Two fermions and an impurity in a one-dimensional trap

Two identical fermions A of mass 3 and an atom B of mass 4 move on a continuous line, each in a harmonic trap with ħ = ω = 1. Pairs repel by gδ(x − x′), with g(AB) = 10. E is the third level of even parity of the internal motion, without the centre of mass's ½.

Bounds are rounded outwards (lower ones down, upper ones up). Gaps come from the printed numbers.

In mass-scaled coordinates this is a plane oscillator, where a pair of reduced mass μ makes a δ line of strength γ = g√μ: 10√(12/7) = 13.093 for AB. Each ordering fills a wedge of angle φ, with cos²φ = (3/2) × (12/7)/3² = 2/7 (57.688°) for AAB and cos²φ = (12/7) × (12/7)/4² = 9/49 (64.623°) for ABA. Free levels are 3, 5, 5, 7, 7, 7, 9, 9, …, and hard cores on all three pairs give 1 + 360°/64.623° in ABA, so 5 ≤ E ≤ 6.571.

In the free states with (3, 1) and (1, 3) quanta along and across AA, √π V = 2 × 13.093 × [[115/343, 40/343], [40/343, 190/343]] ≈ [[8.780, 3.054], [3.054, 14.505]], with eigenvalues 7.457 and 15.828, so first order estimates 5 + 15.828/√π = 13.930, beyond even the hard-core value.

Weinstein weakens each line by letting it act on only n Hermite modes. With G their free resolvent, each negative eigenvalue of 1/γ + G(ε) is a level lifted above ε. Take ε = 5.59 and the mode exp(−x²/2), which leaves 5.09 for the motion across. On one line G = Γ(−2.295)/2Γ(−1.795) = −0.2348. Between lines √π G = Σⱼ C(2j, j) 4⁻ʲ cos²ʲφ/(2j + 1 − ε):
AB and the other AB: −1/4.59 − (9/98)/2.59 − (243/19208)/0.59 + 0.00194/1.41 + 0.000311/3.41 + …, so the whole series gives G = −0.1542.
On the normalized difference of the AB modes, 1/γ + G = 0.0764 − 0.2348 + 0.1542 ≈ −0.0042. Of three free levels under 5.59, two can stay, so E ≥ 5.59. At 5.64, 0.030 lifts zero of three, too few.

Rayleigh–Ritz with polynomials in each wedge's polar coordinates gives upper bounds. Gaps are relative to the shift from 5, about 1.39.
n | trial functions | lower | upper | gap | time
1 | hard cores | 5.59 | 6.58 | 71% | 30 ms
2 | hard cores | 6.17 | 6.58 | 29% | 30 ms
4 | 36 | 6.388 | 6.404 | 1.2% | 30 ms
8 | 78 | 6.38859878 | 6.38859970 | 6.6×10⁻⁵% | 40 ms
So 6.38859878 ≤ E ≤ 6.38859970.

The same methods enclose the other low levels of this symmetry.
level | free | bounds (lower at n = 8) | all cores hard
lowest | 3 | [4.044047, 4.044049] | 1 + 180°/57.688° ≈ 4.120 in AAB
second | 5 | [6.028730, 6.028734] | 3 + 180°/57.688° ≈ 6.120 in AAB
fourth | 7 | [7.162741, 7.162742] | 1 + 360°/57.688° ≈ 7.240 in AAB
fifth | 7 | [8.015192, 8.015204] | 5 + 180°/57.688° ≈ 8.120 in AAB
sixth | 7 | [8.368617, 8.368622] | 3 + 360°/64.623° ≈ 8.571 in ABA

Scaling all couplings:
g(AB) | lower at n = 16 | upper
1 | 5.5816982 | 5.5816983
5 | 6.2108195 | 6.2108197
20 | 6.4814007 | 6.4814008
100 | 6.5534272 | 6.5534273